Driven two-photon Jaynes–Cummings model: lowest level of a sector

A doublet (σz = ±1, σ₊ = σ₋† = |↑⟩⟨↓|) couples to an untruncated oscillator a. In units of a's quantum,
H = a†a + 0.1σz + 0.6(a²σ₊ + a†²σ₋) + (σ₊ + σ₋).
Enclose the lowest energy E among the states that H connects to |1,↓⟩ (one quantum).

Bounds are rounded outwards (lower ones down, upper ones up). Gaps, misses and percentage errors come from the printed numbers.

a²σ₊ annihilates |1,↓⟩, and σ₊ and a†²σ₋ alternately generate |1,↓⟩, |1,↑⟩, |3,↓⟩, |3,↑⟩, |5,↓⟩, …. In this chain d(n) = ⟨n|H|n⟩ and β(n) = ⟨n−1|H|n⟩², counting sites from 0.
|2j+1,↓⟩: d(2j) = (2j+1) − 0.1 = 2j + 0.9, β(2j) = 0.36(2j+1)(2j).
|2j+1,↑⟩: d(2j+1) = (2j+1) + 0.1 = 2j + 1.1, β(2j+1) = 1.
Thus d = 0.9, 1.1, 2.9, 3.1, 4.9, 5.1, 6.9, 7.1, … and β = 0, 1, 2.16, 1, 7.2, 1, 15.12, 1, ….

For any weight q > 0, a link can lower the energy by at most qψ(n)² + (β/q)ψ(n−1)², by a completed square. So H ≥ diag R, with R(n) = d(n) − q(n) − β(n+1)/q(n+1) and q(0) = 0. The weights q(2j) = 0.75(2j+1) and q(2j+1) = 0.8 give, for n ≥ 1,
R(2j) = 2j + 0.9 − 0.75(2j+1) − 1.25 = 0.5j − 1.1,
R(2j+1) = 2j + 1.1 − 0.8 − 0.48(2j+2) = 1.04j − 0.66.
So R = −0.35, −0.66, −0.6, 0.38, −0.1, … and E ≥ R(1) = −0.66.

Now keep sites 0 to 6 exact. For the tail, q(2j) = 0.9(2j+1) and q(2j+1) = 2.5 give, for n ≥ 1,
R(2j) = 2j + 0.9 − 0.9(2j+1) − 0.4 = 0.2j − 0.4,
R(2j+1) = 2j + 1.1 − 2.5 − 0.4(2j+2) = 1.2j − 2.2.
Beyond site 6, R(n) ≥ R(8) = 0.4 ≥ x = −0.42, so there the pivots of H − x, eliminated inwards by p(n) = d(n) − x − β(n+1)/p(n+1), are at least q(n). From q(7) = 2.5, rounding down:
p(6): 7.32 − 1/2.5 → 6.92
p(5): 5.52 − 15.12/6.92 → 3.335
p(4): 5.32 − 1/3.335 → 5.02
p(3): 3.52 − 7.2/5.02 → 2.085
p(2): 3.32 − 1/2.085 → 2.84
p(1): 1.52 − 2.16/2.84 → 0.759
p(0): 1.32 − 1/0.759 → 0.002
All are positive, so E ≥ −0.42. The state ψ = (38, −50, 26, −12, 7, −2, 1) has Σψ² = 4818 and Σdψ² = 1299.6 + 2750 + 1960.4 + 446.4 + 240.1 + 20.4 + 6.9 = 6723.8, and the links subtract 2(1900√1 + 1300√2.16 + 312√1 + 84√7.2 + 14√1 + 2√15.12) ≥ 8739.5, so ⟨H⟩ ≤ (6723.8 − 8739.5)/4818 ≤ −0.418.

The coupling lowers the level by S = d(0) − E ≈ 1.32. Each row is a separate certificate, whose pivots keep more digits than the worked ones.
last site kept | lower (pivots) | upper (chain cut there) | gap/S | time
1 | −1.00 (tail) | 0.00 | 0.76 | 3 ms
2 | −1.00 (tail) | −0.35 | 0.49 | 2 ms
4 | −0.4200 | −0.4164 | 0.0027 | 3 ms
6 | −0.418955 | −0.418859 | 7.3e-5 | 3 ms
8 | −0.4189086 | −0.4189071 | 1.1e-6 | 3 ms
10 | −0.418907736 | −0.418907723 | 9.8e-9 | 4 ms
(tail): set by the least R further out.

The bound −0.66 misses by 18% of S, of which 59% is ⟨R⟩ − R(1) and 41% the dropped squares. Uncertified, ⟨a†a⟩ ≈ 1.38 and ⟨σz⟩ ≈ 0.105.

Second-order perturbation theory about site 0 gives 0.9 − 1/0.2 ≈ −4.100, which is too low by 279% of S. Fourth order adds (1/0.2²)(1/0.2 − 2.16/2) ≈ 98.000, and the sum, 93.900, is too high by 7145% of S.

With the couplings scaled by λ, new round weights, and the miss and S taken from each row's upper bound:
λ | bound from the least R | E | its miss/S
0.25 | 0.6500 | [0.7095, 0.7096] | 31%
0.5 | 0.3120 | [0.3875, 0.3876] | 15%
1.5 | −1.900 | [−1.495, −1.494] | 17%